The monomer–dimer gas on a two-dimensional net with coordination 2, 3 and 4

The infinite net has sites A to E in each cell (r₁,r₂). The bonds are A–C(−1,0), A–D, A–D(0,−1), B–C, B–D, B–D(0,−1), C–E, C–E(0,−1) and their translates, where a bare letter means cell 0. Dimers cover bonds, no two sharing a site, with activity z = 1/4. Bound the pressure p = lim (ln Z)/N per site.

Bounds are rounded outwards (lower ones down, upper ones up). Gaps and percentages come from the printed numbers.

By Heilmann–Lieb the matching polynomial's roots are real, with squares x ≤ 4(4 − 1) = 12. So p is the mean of g(x) = ½ ln(1 + (1/4)x), whose derivatives alternate in sign. By Godsil, ⟨xᵏ⟩ counts closed walks of length 2k on the tree of self-avoiding paths.

From A or B, the paths of 1, 2, … steps number 3, 9, 16, 46, 74, and the closed walks of 2, 4, … steps 3, 3² + 3×3 = 18, 3³ + 2×3×9 + 3×3² + 16 = 124, then 916 and 7054.
From C, the paths of 1, 2, … steps number 4, 6, 18, 34, 98, and the closed walks of 2, 4, … steps 4, 4² + 2×2 + 2×1 = 22, 4³ + 2×4×6 + 2×2² + 2×1² + 18 = 140, then 970 and 7112.
From D, the paths of 1, 2, … steps number 4, 8, 24, 36, 108, and the closed walks of 2, 4, … steps 4, 4² + 4×2 = 24, 4³ + 2×4×8 + 4×2² + 24 = 168, then 1260 and 9816.
From E, the paths of 1, 2, … steps number 2, 6, 10, 30, 58, and the closed walks of 2, 4, … steps 2, 2² + 2×3 = 10, 2³ + 2×2×6 + 2×3² + 10 = 60, then 398 and 2820.
With one ring of 4 bonds per cell, the mean first departs from that on the tree of all non-reversing paths at k = 4: 4468/5 − 8×1/5 = 892.

For k = 0, 1, …, the moments mₖ = ⟨xᵏ⟩ begin 1, 16/5, 92/5, 616/5, 892, 33856/5, 265232/5, 2124768/5. The means of (12 − x)xᵏ begin 44/5, 20, 488/5, 2932/5, 19664/5, 28208.

A Gauss, Radau or Lobatto rule replaces the spectrum by a few weighted nodes with the same moments up to order K, fixing none, one or both ends of x's range as nodes. The others are the roots of a polynomial that is orthogonal under the weight which vanishes at those ends. The rule integrates a Hermite interpolant of g, whose remainder has one sign, so rules with a node at 0 give lower bounds and the others upper bounds.
K = 1: Lobatto gives (11/15) g(0) + (4/15) g(12), so p ≥ 0.184.
   Gauss gives g(16/5), so p ≤ 0.294.
K = 2: Radau gives (51/115) g(0) + (64/115) g(23/4), so p ≥ 0.247.
   Radau gives (484/535) g(25/11) + (51/535) g(12) ≈ 0.204 + 0.066, so p ≤ 0.270.
K = 3: Lobatto gives (239/610) g(0) + 0.5756 g(122/25) + (29/890) g(12) ≈ 0 + 0.2295 + 0.0226, so p ≥ 0.2521.
   Gauss, from the roots of 17x² − 134x + 116, gives 0.6256 g((67 − √2517)/17) + 0.374426 g((67 + √2517)/17) ≈ 0.06917 + 0.18754, so p ≤ 0.2568.
K = 4: Radau, from the roots of 29x² − 306x + 643, gives (987/3215) g(0) + 0.44235 g(2.8963) + 0.25065 g(7.6554) ≈ 0 + 0.1205 + 0.1340, so p ≥ 0.2545.
   Radau, from the roots of 239x² − 1671x + 1147, gives 0.56779 g(0.77156) + 0.41948 g(6.2201) + 0.01273 g(12) ≈ 0.05007 + 0.19675 + 0.00882, so p ≤ 0.2557.
K = 5: Lobatto, from the roots of 1147x² − 11158x + 20821, gives 0.2882 g(0) + 0.41604 g(2.5175) + 0.29154 g(7.2104) + 0.004208 g(12) ≈ 0 + 0.10155 + 0.15022 + 0.00292, so p ≥ 0.25469.
   Gauss, from the roots of 329x³ − 4114x² + 12359x − 4384, gives 0.4423 g(0.4084) + 0.367865 g(4.05954) + 0.18988 g(8.0366) ≈ 0.02150 + 0.12886 + 0.10459, so p ≤ 0.25495.
K = 6: Radau, from the roots of 1096x³ − 16631x² + 72046x − 79481, gives 0.2506 g(0) + 0.322966 g(1.68734) + 0.2830635 g(5.163601) + 0.14338246 g(8.3233267) ≈ 0 + 0.0568337 + 0.1173220 + 0.0806669, so p ≥ 0.254822.
   Radau, from the roots of 6001x³ − 70217x² + 191710x − 56819, gives 0.41372 g(0.33671) + 0.361091 g(3.64096) + 0.2235953 g(7.723213) + 0.001592 g(12) ≈ 0.0167188 + 0.1168543 + 0.1202134 + 0.0011035, so p ≤ 0.254890.

Gaps are relative to the last row's midpoint, p ≈ 0.255, and K = 9 is skipped.
K | p ≥ | p ≤ | gap/p
6 | 0.254822 | 0.254890 | 0.027%
7 | 0.254832 | 0.254848 | 0.0063%
8 | 0.2548395 | 0.2548438 | 0.0017%
10 | 0.25484059 | 0.25484087 | 0.00011%
11 | 0.254840629 | 0.254840689 | 2.4×10⁻⁵%
These rules and 16 exact moments took 0.2 s. The Mayer series begins 2/5 − 23/80 + 77/240 − 223/512 ≈ −0.002214, with growing terms from the second on. Over a range of z, K = 8 gives:
z | p ≥ | p ≤
1/16 | 0.085803 | 0.085804
1/8 | 0.152516 | 0.152517
1/4 | 0.254839 | 0.254844
1/2 | 0.397200 | 0.397287
1 | 0.57803 | 0.57890
5/2 | 0.8646 | 0.8721

The covered share of the sites is ρ = ⟨zx/(1 + zx)⟩. Its derivatives in x alternate too, and the rules without the top node are Padé approximants. These are the first few.
ρ ≤ 16z/(5 + 16z) ≤ 0.4445
ρ ≥ 64z/(20 + 115z) ≥ 0.3282
ρ ≤ (272z + 580z²)/(85 + 670z + 580z²) ≤ 0.3611
ρ ≥ (464z + 2228z²)/(145 + 1530z + 3215z²) ≥ 0.3504
ρ ≤ (5264z + 35556z² + 21920z³)/(1645 + 20570z + 61795z² + 21920z³) ≤ 0.3531
K = 11 gives 0.35230458 ≤ ρ ≤ 0.35230537. The Bethe approximation, which ignores rings, gives p ≈ 0.254796, and that lies 0.018% of p below the lower bound.